An off-centre donor in a parabolic well and a parallel magnetic field

The confinement has ω_x = 1, and B = 0.5 lies along z. In effective atomic units and without spin, H = ½(p + A)² + ½(x − 0.5)² − 1/r, with A = (0, ½x, 0). Enclose E, the second level with even parity under z → −z, in the 3D continuum.

Bounds, including intermediate ones, are rounded outwards (lower ones down, upper ones up). Gaps and percentages come from the printed numbers.

Expanded, H = H₀ − 1/r with H₀ = ½p² + 0.625x² − ½x + ½x p_y + 0.125. Its normal modes have Ω⁴ − 1.25Ω² = 0, or Ω = 0 and 1.118, and motion along z is free. So its spectrum in the sector starts at E₀ ≈ 0.5590.

Giving 0.23p² to the attraction puts its level n = 2 at −0.125/0.46. Then H₀ − 0.23p² has Ω⁴ − 0.675Ω² = 0, or Ω = 0 and 0.8216; and a classical minimum of −23/680, so it's at least 0.3769. Together, E ≥ 0.1051.

To prove E ≥ ε, show that H − ε has at most one negative eigenvalue. For a share t of the kinetic energy, write H − ε = [t(p² + λ²)/2 − 1/r] + W. The bracket is diagonal in the Sturmians, which are Coulomb functions with the common exponent λ and ⟨1/r⟩ = 1. Its entries are tλn − 1, with n = radial nodes + ℓ + 1, so only the first few are negative. If W ≥ 0, then W ≥ WP(PWP)⁻¹PW for any projector P (Aronszajn), and with P on a few Sturmians that leaves a finite matrix.

Now P takes all Sturmians with n ≤ N. The upper bound is Rayleigh–Ritz's in the same shells, with its own λ, and both are checked in interval arithmetic.
N | functions | λ | t | lower | upper | gap/binding | seconds, given λ
2 | 4 | 1.2 | 0.38 | 0.14 | 0.82 | 3.1 | 0.02
3 | 10 | 1.2 | 0.33 | 0.20 | 0.64 | 2.0 | 0.02
5 | 35 | 1.5 | 0.21 | 0.251 | 0.44 | 0.87 | 0.03
7 | 84 | 1.5 | 0.19 | 0.281 | 0.377 | 0.44 | 0.05
10 | 220 | 2 | 0.105 | 0.312 | 0.349 | 0.17 | 0.4
14 | 560 | 2.5 | 0.066 | 0.331 | 0.342 | 0.051 | 3
With E₀ ≈ 0.55902, the binding energy obeys 0.217 ≤ E₀ − E ≤ 0.229, and relative gaps use its lower end. The earlier lower bound falls short of the best upper one by 109% (shared kinetic energy).

Keeping only the lowest angular momenta, at N = 10 and the same λ, with t searched afresh:
max ℓ | its weight in ψ at N = 14 (uncertified) | lower | upper
0 | 0.0460 | −0.06 | 1.6
1 | 0.5984 | 0.13 | 0.72
2 | 0.1602 | 0.18 | 0.56
3 | 0.1034 | 0.243 | 0.46
4 | 0.0415 | 0.250 | 0.421

The best Ritz function's moments (uncertified) are ⟨1/r⟩ ≈ 0.406, ⟨x²⟩ ≈ 0.720, ⟨y²⟩ ≈ 7.47, ⟨z²⟩ ≈ 2.98, ⟨x⟩ ≈ 0.475 and ⟨L_z⟩ ≈ −0.159.

Other levels, bounded the same way:
sector | level | lower | upper | level − E ≥ | ≤
even in z | 1 | −0.15933 | −0.15926 | −0.50133 | −0.49026

Varying a factor on the confining frequencies:
factor | E₀ | binding at least | at most
0.3 | 0.2915 | 0.2963 | 0.2974
0.7 | 0.4301 | 0.2363 | 0.2440
1 | 0.5590 | 0.217 | 0.229